One electron on the bare nuclei of C₄H₈O (SMILES CC1COC1)

The 13 nuclei of C₄H₈O are fixed by this idealized Z-matrix, in bohr and degrees:
C1
C2 C1 2.85
C3 C2 2.9 C1 116.5
O4 C3 2.75 C2 91.5 C1 −127
C5 O4 2.75 C3 90.5 C2 10
H6 C1 2.05 C2 110.5 C3 −72
H7 C1 2.05 C2 112 C3 49
H8 C1 2.05 C2 110.5 C3 169
H9 C2 2.05 C1 111.5 H6 60
H10 C3 2.05 C2 116.5 C1 −13
H11 C3 2.05 C2 115 C1 118
H12 C5 2.05 C2 116.5 C1 13
H13 C5 2.05 C2 115 C1 −118
One nonrelativistic electron in ℝ³ has H = −½Δ − Σ Zᵢ/rᵢ in atomic units. We enclose the deepest levels of this ion, C₄H₈O³⁹⁺.

Bounds are rounded outwards (lower ones down, upper ones up). Percentages come from the printed numbers.

Near a nucleus Z, the other 12 attract by Φ + U₁ + U₂ + …, where the multipole Uₗ has the angular mean square (Mₗrˡ)²/(2l+1), so M₁ is the field. Its 1s level should be near e = −Z²/2 − Φ. Distances are shown rounded, but all sums use them unrounded.
C1: Φ = 6/2.85 + 6/4.89 + 8/6.36 + 6/4.90 + 3×1/2.05 + 1/4.08 + 1/5.16 + 2×1/6.31 + 1/5.17 ≈ 8.228, so e ≈ −26.228. The fields, 0.74 from C2, 0.25 from C3, 0.25 from C5, 0.24 from H6 and 8 more, combine to M₁ = 1.25; M₂ = 0.257 and M₃ = 0.202.
C2: Φ = 6/2.85 + 6/2.9 + 8/4.05 + 6/2.90 + 2×1/4.05 + 1/4.09 + 1/2.05 + 2×1/4.23 + 2×1/4.20 ≈ 10.397, so e ≈ −28.397. The fields, 0.74 from C1, 0.72 from C5, 0.71 from C3, 0.49 from O4 and 8 more, combine to M₁ = 1.09; M₂ = 0.327 and M₃ = 0.237.
C3: Φ = 6/4.89 + 6/2.9 + 8/2.75 + 6/3.91 + 1/5.57 + 1/5.29 + 1/6.62 + 1/4.16 + 2×1/2.05 + 1/5.18 + 1/5.49 ≈ 9.852, so e ≈ −27.852. The fields, 1.1 from O4, 0.71 from C2, 0.39 from C5, 0.25 from C1 and 8 more, combine to M₁ = 1.58; M₂ = 0.301 and M₃ = 0.248.
O4: Φ = 6/6.36 + 6/4.05 + 2×6/2.75 + 2×1/7.65 + 1/6.50 + 1/5.24 + 1/3.97 + 1/3.99 + 1/3.96 + 1/4.001 ≈ 8.399, so e ≈ −40.399. The fields, 0.79 from C3, 0.79 from C5, 0.37 from C2, 0.15 from C1 and 8 more, combine to M₁ = 1.83; M₂ = 0.370 and M₃ = 0.150.
C5: Φ = 6/4.90 + 6/2.90 + 6/3.91 + 8/2.75 + 1/6.63 + 1/5.30 + 1/5.56 + 1/4.12 + 1/5.19 + 1/5.49 + 2×1/2.05 ≈ 9.855, so e ≈ −27.855. The fields, 1.1 from O4, 0.72 from C2, 0.39 from C3, 0.25 from C1 and 8 more, combine to M₁ = 1.58; M₂ = 0.301 and M₃ = 0.248.

Cutting space into disjoint balls and their exterior, with Neumann conditions, lowers every level. For a nucleus alone in a ball of radius d, the slopes of hydrogen's regular s and p solutions at Zd give floors, in units of Z²: O (d = 1) has its first two levels above −0.501×64 and −0.159×64; C (d = 0.9) has its first two levels above −0.504×36 and −0.183×36; H (d = 0.6) has no level under −2.557. In O4's ball the others attract by at most Σ Z/(distance − 1) ≈ 6/5.36 + 6/3.05 + 2×6/1.75 + 2×1/6.65 + 1/5.50 + 1/4.24 + 1/2.97 + 1/2.99 + 1/2.96 + 1/3.001, which rounds up to 12.1. The exterior's potential is harmonic, so it is lowest on some ball's surface. For each ball, here are that attraction, the floors under its first two levels, and the floor under the potential on its surface.
ball | others | first | second | surface
C1 | 11.4 | −29.6 | −18.0 | −18.1
C2 | 14.7 | −32.9 | −21.3 | −21.4
C3, C5 | 14.0 | −32.2 | −20.6 | −20.7
O4 | 12.1 | −44.2 | −22.3 | −20.1
H9 (the worst H) | 12.6 | −15.2 | – | −14.3
So at most 5 levels lie under ρ = −22.3, set by O4's second level, and the ground energy is at least −44.2, against −800 for the united atom.

With that count, Temple's lower bound lies about σ²/(−22.3 − e) under the energy of a trial function with variance σ². A plain 1s has σ² ≈ M₁²/Z² + 9M₂²/2Z⁴ + 45M₃²/Z⁶. The factor 1 + Σ Uₗ(1/(lZ²) + r/((l+1)Z)), over l ≤ L, cancels those multipoles and gains about 9M₁²/4Z⁴ + 15M₂²/2Z⁶ + 525M₃²/8Z⁸.
C1: σ² ≈ 1.25²/36 + 0.257²/288 + 0.202²/1037 ≈ 0.044, and with every remainder bounded it is at most 0.045, costing 0.045/3.93 = 0.011. Polarizing gains 0.0027 + 1.1×10⁻⁵ + 1.6×10⁻⁶, and leaves σ² ≤ 0.00054, 0.00014, 8.4×10⁻⁵ for L = 1, 2, 3.
C2: σ² ≈ 1.09²/36 + 0.327²/288 + 0.237²/1037 ≈ 0.033, and with every remainder bounded it is at most 0.034, costing 0.034/6.10 = 0.0056. Polarizing gains 0.0021 + 1.7×10⁻⁵ + 2.2×10⁻⁶, and leaves σ² ≤ 0.00054, 0.00011, 4.5×10⁻⁵ for L = 1, 2, 3.
C3: σ² ≈ 1.58²/36 + 0.301²/288 + 0.248²/1037 ≈ 0.070, and with every remainder bounded it is at most 0.071, costing 0.071/5.55 = 0.013. Polarizing gains 0.0043 + 1.5×10⁻⁵ + 2.4×10⁻⁶, and leaves σ² ≤ 0.00079, 0.00025, 0.00018 for L = 1, 2, 3.
O4: σ² ≈ 1.83²/64 + 0.370²/910 + 0.150²/5825 ≈ 0.052, and with every remainder bounded it is at most 0.053, costing 0.053/18.1 = 0.0029. Polarizing gains 0.0018 + 3.9×10⁻⁶ + 8.8×10⁻⁸, and leaves σ² ≤ 0.00024, 3.0×10⁻⁵, 2.5×10⁻⁵ for L = 1, 2, 3.
C5: σ² ≈ 1.58²/36 + 0.301²/288 + 0.248²/1037 ≈ 0.070, and with every remainder bounded it is at most 0.071, costing 0.071/5.56 = 0.013. Polarizing gains 0.0043 + 1.5×10⁻⁵ + 2.4×10⁻⁶, and leaves σ² ≤ 0.00079, 0.00025, 0.00018 for L = 1, 2, 3.

Lehmann's method treats the 5 functions together: if (H−λ)(H−ρ) is negative on the span of m of them, m levels lie between λ and ρ. Terms between sites are bounded by Cauchy–Schwarz. This and Ritz's upper bounds take 0.7 s of interval arithmetic. The table has each level's enclosure without polarization, its widths before rounding as L grows, and the best enclosure.
level | near | L=0 | widths at L=1, 2, 3 | best | width/Φ
1 | O4 | [−40.4021, −40.3991] | 1×10⁻⁵, 1×10⁻⁶, 1×10⁻⁶ | [−40.401038, −40.401036] | 2×10⁻⁵%
2 | C2 | [−28.4030, −28.3973] | 9×10⁻⁵, 2×10⁻⁵, 7×10⁻⁶ | [−28.399486, −28.399477] | 9×10⁻⁵%
3 | C5 | [−27.868, −27.855] | 0.0001, 4×10⁻⁵, 3×10⁻⁵ | [−27.85972, −27.85968] | 0.0004%
4 | C3 | [−27.865, −27.852] | 0.0001, 4×10⁻⁵, 3×10⁻⁵ | [−27.85646, −27.85642] | 0.0004%
5 | C1 | [−26.240, −26.227] | 0.0001, 3×10⁻⁵, 2×10⁻⁵ | [−26.23051, −26.23048] | 0.0004%

Only the rounding of the Z-matrix makes Φ differ within {C3, C5}, which symmetry would make equivalent. The C levels spread over at least 2.16, from C2 up to C1. To more digits C5's e is in [−27.8553097, −27.8553096], so level 3 lies between 0.00437 and 0.00442 below it. The balls' −44.2 was 9.4% too low.